36 electrons in a two-dimensional parabolic dot

N = 36 electrons have H = Σ½(pᵢ² + rᵢ²) + ΣV(rᵢⱼ) on ℝ², in oscillator units, with V = 1/r for each of 630 pair distances r. The ratio of the oscillator length to the effective Bohr radius is thus 1. E is the ground-state energy.

Bounds are rounded outwards (lower ones down, upper ones up), and the constants in the tangent and Onsager bounds in the safe direction. Gaps come from the printed numbers.

Filling shells gives 2 × 1 + 4 × 2 + 6 × 3 + 8 × 4 + 10 × 5 + 6 × 6 = 146 for V = 0, of which 145 is internal. Keeping fractions x of the internal kinetic energy and y of the trap leaves 145√(xy).

Tangent: convexity in r² gives 1/r ≥ 3/(2 × 3.8) − r²/(2 × 3.8³). Over 630 pairs that uses 36 × 1/3.8³ ≤ 0.6560724 of the trap, so E ≥ 1 + 145√0.3439276 + 945/3.8, at least 334.71.

Pairs: give them 0.1 of the kinetic energy and 0.7 of the trap, as 0.2p²/36 + 0.7r²/72 + 1/r each. Its levels are certified to be at least 0.4160 if even and 0.4164 if odd, and the Young diagram [2¹⁸] allows the most even pairs, (630 − 288)/2 = 171. So E ≥ 1 + 145√(0.9 × 0.3) + 171 × 0.4160 + 459 × 0.4164 ≥ 338.60. Giving them everything, as Hall and Post do, yields 319.73.

Onsager: centre a countercharge 36 on the centre of mass, ρ = 0, with surface density ∝ √(4.9² − ρ²). In the plane its potential is at least 27π(1 − ρ²/48.02)/4.9, and its self-energy is 388.8π/4.9. Spreading each electron on a sphere of radius 4.9/√108 costs at most √108/4.9. As field energy is positive, ΣV + 0.72099 × ½Σρᵢ² ≥ 1 × (373.913 − 76.352) up to rounding, so E ≥ 1 + 145√0.27901 + 297.561, at least 375.15.

From above, average the C(12, 6) determinants of least quanta at internal frequency Ω. By relative quanta q, with 1/r in units of √(πΩ/2):
q | pairs | ⟨1/r⟩ | product
0 | 40.131 | 1 | 40.131
1 | 157.561 | 1/2 | 78.781
2 | 55.401 | 1/2 | 27.701
3 | 151.581 | 3/8 | 56.843
4 | 42.651 | 3/8 | 15.994
5 | 98.444 | 5/16 | 30.764
6 | 23.245 | 5/16 | 7.264
7 | 43.581 | 35/128 | 11.917
8 | 7.729 | 35/128 | 2.113
9 | 9.061 | 63/256 | 2.230
10 | 0.615 | 63/256 | 0.151
The sum is 273.889, so the energy is 1 + 72.5(Ω + 1/Ω) + 343.269√Ω, and Ω = 0.47 gives E ≤ 424.67.

Relative to the shift 424.67 − 146, the gaps are 32% for the tangent, 31% for pairs and 18% for Onsager, so 375.15 ≤ E ≤ 424.67.

For other N:
N | free | tangent point | tangent bound | radius | Onsager | Ω | upper
18 | 52 | 3.1 | 107.11 | 4.05 | 112.10 | 0.53 | 132.94
35 | 140 | 3.75 | 319.60 | 4.85 | 357.30 | 0.48 | 405.13
37 | 152 | 3.8 | 350.07 | 4.95 | 393.30 | 0.47 | 444.50
72 | 408 | 4.65 | 1042.37 | 6 | 1234.63 | 0.43 | 1349.56